Testing eleven moments of four fermion modes

The c are fermion operators, and n = c†c. Does any state have these means?
  (a) ⟨n₁⟩ = 0.48, ⟨n₂⟩ = 0.48, ⟨n₃⟩ = 0.52, ⟨n₄⟩ = 0.42, ⟨n₁n₃⟩ = 0.12, ⟨n₂n₃⟩ = 0.28, ⟨n₂n₄⟩ = 0.32, ⟨c†₁c₃⟩ = −0.04, ⟨n₁c†₂c₃⟩ = −0.16, ⟨n₁c†₂c₄⟩ = −0.18, ⟨c†₁c†₄c₃c₂⟩ = 0.12
  (b) ⟨n₁⟩ = 1, ⟨n₂⟩ = 0.2, ⟨n₃⟩ = 0.5, ⟨n₄⟩ = 0.4, ⟨n₁n₃⟩ = 0.4, ⟨n₂n₃⟩ = 0.1, ⟨n₂n₄⟩ = 0, ⟨c†₁c₃⟩ = 0.2, ⟨n₁c†₂c₃⟩ = 0, ⟨n₁c†₂c₄⟩ = 0.2, ⟨c†₁c†₄c₃c₂⟩ = 0.2
  (c) ⟨n₁⟩ = 0.3, ⟨n₂⟩ = 0.55, ⟨n₃⟩ = 0.3, ⟨n₄⟩ = 0.85, ⟨n₁n₃⟩ = 0.05, ⟨n₂n₃⟩ = 0.25, ⟨n₂n₄⟩ = 0.55, ⟨c†₁c₃⟩ = −0.15, ⟨n₁c†₂c₃⟩ = −0.25, ⟨n₁c†₂c₄⟩ = −0.1, ⟨c†₁c†₄c₃c₂⟩ = 0
  (d) ⟨n₁⟩ = 0.46, ⟨n₂⟩ = 0.44, ⟨n₃⟩ = 0.6, ⟨n₄⟩ = 0.4, ⟨n₁n₃⟩ = 0.26, ⟨n₂n₃⟩ = 0.4, ⟨n₂n₄⟩ = 0, ⟨c†₁c₃⟩ = 0.28, ⟨n₁c†₂c₃⟩ = 0.12, ⟨n₁c†₂c₄⟩ = −0.18, ⟨c†₁c†₄c₃c₂⟩ = 0.1

(a) For A = x₁·n₁ + x₂·c†₁c₃ + x₃·c†₂c₄ + x₄·c†₃c₂ with real x, every state has ⟨A†A⟩ = xᵀMx ≥ 0 (the G condition). Here Mᵢⱼ is the real part of ⟨Oᵢ†Oⱼ⟩, for the operators O in A. The given means are real, so the adjoint of each operator has the same mean:
  M₁₁ = ⟨n₁⟩; M₁₂ = ⟨c†₁c₃⟩; M₁₃ = ⟨n₁c†₂c₄⟩; M₁₄ = ⟨n₁c†₂c₃⟩
  M₂₂ = ⟨n₃⟩ − ⟨n₁n₃⟩; M₂₃ = −⟨c†₁c†₄c₃c₂⟩; M₂₄ = 0
  M₃₃ = ⟨n₄⟩ − ⟨n₂n₄⟩; M₃₄ = 0
  M₄₄ = ⟨n₂⟩ − ⟨n₂n₃⟩
With the given numbers, M = [[0.48, −0.04, −0.18, −0.16], [−0.04, 0.4, −0.12, 0], [−0.18, −0.12, 0.1, 0], [−0.16, 0, 0, 0.2]]. No principal 2 × 2 minor is negative. Completing squares,
  50xᵀMx = (2/5)(−4x₁ + 5x₄)² + (1/5)(−9x₁ − 6x₂ + 5x₃)² + (64/5)(−x₁ + x₂)² − (57/5)x₁².

The squared forms are independent, so a negative coefficient makes xᵀMx negative for some x, and no state has these means. For example, A = n₁ + c†₁c₃ + 2c†₂c₄ + c†₃c₂ demands ⟨n₁⟩ + ⟨n₂⟩ + ⟨n₃⟩ + 4⟨n₄⟩ + 2⟨c†₁c₃⟩ − ⟨n₁n₃⟩ − ⟨n₂n₃⟩ − 4⟨n₂n₄⟩ + 2⟨n₁c†₂c₃⟩ + 4⟨n₁c†₂c₄⟩ − 4⟨c†₁c†₄c₃c₂⟩ ≥ 0, but 0.48 + 0.48 + 0.52 + 4·0.42 + 2·(−0.04) − 0.12 − 0.28 − 4·0.32 + 2·(−0.16) + 4·(−0.18) − 4·0.12 = −0.12.

(b) With the given numbers, M = [[1, 0.2, 0.2, 0], [0.2, 0.1, −0.2, 0], [0.2, −0.2, 0.4, 0], [0, 0, 0, 0.1]]. Completing squares,
  10xᵀMx = x₄² + (2x₁ + x₂ − 2x₃)² + 6(x₁ + x₃)² − 6x₃².

No state has these means: A = n₁ − 2c†₁c₃ − c†₂c₄ demands ⟨n₁⟩ + 4⟨n₃⟩ + ⟨n₄⟩ − 4⟨c†₁c₃⟩ − 4⟨n₁n₃⟩ − ⟨n₂n₄⟩ − 2⟨n₁c†₂c₄⟩ − 4⟨c†₁c†₄c₃c₂⟩ ≥ 0, but 1 + 4·0.5 + 0.4 − 4·0.2 − 4·0.4 − 2·0.2 − 4·0.2 = −0.2.

(c) With the given numbers, M = [[0.3, −0.15, −0.1, −0.25], [−0.15, 0.25, 0, 0], [−0.1, 0, 0.3, 0], [−0.25, 0, 0, 0.3]]. Completing squares,
  20xᵀMx = (2/3)(−x₁ + 3x₃)² + (1/5)(−3x₁ + 5x₂)² + (1/6)(−5x₁ + 6x₄)² − (19/30)x₁².

No state has these means: A = 2n₁ + c†₁c₃ + c†₂c₄ + 2c†₃c₂ demands 4⟨n₁⟩ + 4⟨n₂⟩ + ⟨n₃⟩ + ⟨n₄⟩ + 4⟨c†₁c₃⟩ − ⟨n₁n₃⟩ − 4⟨n₂n₃⟩ − ⟨n₂n₄⟩ + 8⟨n₁c†₂c₃⟩ + 4⟨n₁c†₂c₄⟩ − 2⟨c†₁c†₄c₃c₂⟩ ≥ 0, but 4·0.3 + 4·0.55 + 0.3 + 0.85 + 4·(−0.15) − 0.05 − 4·0.25 − 0.55 + 8·(−0.25) + 4·(−0.1) = −0.05.

(d) With the given numbers, M = [[0.46, 0.28, −0.18, 0.12], [0.28, 0.34, −0.1, 0], [−0.18, −0.1, 0.4, 0], [0.12, 0, 0, 0.04]]. Completing squares,
  50xᵀMx = 2(3x₁ + x₄)² + (1/5)(5x₁ + 14x₂ − 9x₃)² + (1/95)(101x₂ + 19x₃)² − (2462/19)x₂².

No state has these means: A = n₁ − c†₁c₃ − 2c†₃c₂ demands ⟨n₁⟩ + 4⟨n₂⟩ + ⟨n₃⟩ − 2⟨c†₁c₃⟩ − ⟨n₁n₃⟩ − 4⟨n₂n₃⟩ − 4⟨n₁c†₂c₃⟩ ≥ 0, but 0.46 + 4·0.44 + 0.6 − 2·0.28 − 0.26 − 4·0.4 − 4·0.12 = −0.08.